Ground-state bootstrap of a circuit of four Josephson junctions on three islands

Superconducting islands 1, 2 and 3 and the ground, 0, are joined by the junctions 1–0, 1–2, 2–0 (area 0.5) and 3–0. A junction of the default area, 1, has capacitance C and Josephson energy 6, in units of e²/2C. A further capacitance C joins each of 1–2 and 2–3. H = 4nᵀc⁻¹n + V, where c is the capacitance matrix in units of C, nⱼ = −i ∂/∂φⱼ counts Cooper pairs, with no cut-off, and
  V = −6 cos φ₁ − 3 cos φ₂ − 6 cos φ₃ − 6 cos(φ₁ − φ₂).
Bound the ground energy E₀ on both sides.

Bounds, including derived ones, are rounded outwards (lower ones down, upper ones up). Gaps and growth factors come from the printed numbers.

Here c = [3, −2, 0; −2, 3.5, −1; 0, −1, 2], so the charging energy is 2.4n₁² + 3.2n₁n₂ + 1.6n₁n₃ + 2.4n₂² + 2.4n₂n₃ + 2.6n₃². The ground state is invariant under (φ₁, φ₂, φ₃) → (−φ₁, −φ₂, −φ₃). For an angle θ, write i[H, θ] = 2κm with [θ, m] = i, and V′ = i[m, V]. The stationarity of m sin tθ is the recursion 2κt⟨m cos tθ m⟩ = ⟨V′ sin tθ⟩ − ½κt³⟨cos tθ⟩. For instance, at t = 1:
  θ = φ₁: κ = 2.4, m = (3n₁ + 2n₂ + n₃)/3, V′ = 6 sin φ₁ + 2 sin φ₂ + 2 sin φ₃ + 2 sin(φ₁ − φ₂)
    ⟨m cos θ m⟩ = (15 − 6⟨cos φ₁⟩ + 5⟨cos φ₂⟩ − 15⟨cos 2φ₁⟩ − 5⟨cos(φ₁ + φ₂)⟩ − 5⟨cos(φ₁ + φ₃)⟩ + 5⟨cos(φ₁ − φ₃)⟩ + 5⟨cos(φ₁ − φ₂)⟩ − 5⟨cos(2φ₁ − φ₂)⟩)/24
  θ = φ₁ − φ₂: κ = 1.6, m = 0.5n₁ − 0.5n₂ − 0.25n₃, V′ = 3 sin φ₁ − 1.5 sin φ₂ − 1.5 sin φ₃ + 6 sin(φ₁ − φ₂)
    ⟨m cos θ m⟩ = (60 + 15⟨cos φ₁⟩ + 30⟨cos φ₂⟩ − 16⟨cos(φ₁ − φ₂)⟩ − 30⟨cos(2φ₁ − φ₂)⟩ + 15⟨cos(φ₁ − φ₂ + φ₃)⟩ − 15⟨cos(φ₁ − φ₂ − φ₃)⟩ − 15⟨cos(φ₁ − 2φ₂)⟩ − 60⟨cos(2φ₁ − 2φ₂)⟩)/64

For a real periodic F, H is the local energy ε = (H exp F)/exp F plus a positive form in the operators ∂ⱼ − ∂ⱼF. Take
  F = 0.8 cos φ₁ + 0.4 cos φ₂ + 0.8 cos φ₃ + 1.2 cos(φ₁ − φ₂)
  ∂₁F = −0.8 sin φ₁ − 1.2 sin(φ₁ − φ₂)
  ∂₂F = −0.4 sin φ₂ + 1.2 sin(φ₁ − φ₂)
  ∂₃F = −0.8 sin φ₃
  ε = −2.944 − 4.464 cos φ₁ − 2.808 cos φ₂ − 3.92 cos φ₃ + 0.768 cos 2φ₁ + 0.512 cos(φ₁ + φ₂) + 0.512 cos(φ₁ + φ₃) − 0.512 cos(φ₁ − φ₃) − 4.592 cos(φ₁ − φ₂) + 0.192 cos 2φ₂ + 0.384 cos(φ₂ + φ₃) − 0.384 cos(φ₂ − φ₃) + 0.832 cos 2φ₃ + 0.768 cos(2φ₁ − φ₂) − 0.384 cos(φ₁ − φ₂ + φ₃) + 0.384 cos(φ₁ − φ₂ − φ₃) + 0.384 cos(φ₁ − 2φ₂) + 1.152 cos(2φ₁ − 2φ₂)
A sum of squares proves ε ≥ −14.6, so E₀ ≥ −14.6.

At level L, an operator O combines products of up to L of V's exponentials, and of up to L − 1 with one nⱼ. Every state has ⟨O†O⟩ ≥ 0, and the ground state is stationary and has ⟨O†[H, O]⟩ ≥ 0 too. The least and greatest ⟨H⟩ that they allow bound E₀, by exactly checked semidefinite duals. The gap is from the lower bound to the best trial energy, relative to the zero-point energy, E₀ − min V ≈ 7.74.

L | operators | lower, from ⟨O†O⟩ alone | lower | upper | gap | seconds
1 | 12 | −13.94 | −13.82 | none | 0.072 | 0.08
2 | 62 | −13.302 | −13.272 | −11.37 | 0.0016 | 5

Trial states give E₀ ≤ −11.80 (a product state) and E₀ ≤ −13.260 (all |nⱼ| ≤ 9). With constraints left out at level 2:

restriction | lower | distance from the best trial energy grows by
no exponential multiplies an nⱼ | −13.39 | ×11
⟨O†[H, O]⟩ ≥ 0 only at level 1, stationarity kept | −13.300 | ×3.3
no product of two exponentials | −13.324 | ×5.3
no new operator uses φ₂ | −13.277 | ×1.4
no new operator uses φ₃ | −13.47 | ×18

The constraints bound other means too. The last two columns are uncertified.

mean of | certified at level 2, with ⟨H⟩ ≤ the trial energy | an optimum of ⟨O†O⟩ ≥ 0 at level 1 | product state
cos φ₁ | [0.8055, 0.8091] | 0.81 | 0.83
cos(φ₁ − φ₂) | [0.8401, 0.8428] | 0.84 | 0.67
cos φ₂ | [0.7839, 0.7878] | 0.79 | 0.81
cos φ₃ | [0.7670, 0.7767] | 0.78 | 0.76
n₁² | [0.9506, 0.9597] | 0.82 | 0.68
n₁n₂ | [−0.5623, −0.5532] | −0.48 | 0 within 10⁻⁴
n₃² | [0.500, 0.530] | 0.41 | 0.46

O = 0.4 sin φ₁ + 0.6 sin φ₂ − sin φ₃ − 0.8 sin(φ₁ − φ₂) has zero mean, ⟨O[H, O]⟩ ≤ 2.404 and ⟨O²⟩ ≥ 0.598, so E₁ − E₀ ≤ 4.021 (diagonalization gives 3.464). With a flux phase of π on junction 1–2 instead, level 2 and a trial state put E₀ in [−9.139, −9.121], higher by at least 4.12. The harmonic approximation min V + ½Σω, with min V ≈ −21 and ω ≈ 3.89, 5.52, 6.93, gives −12.83, which is provably too high.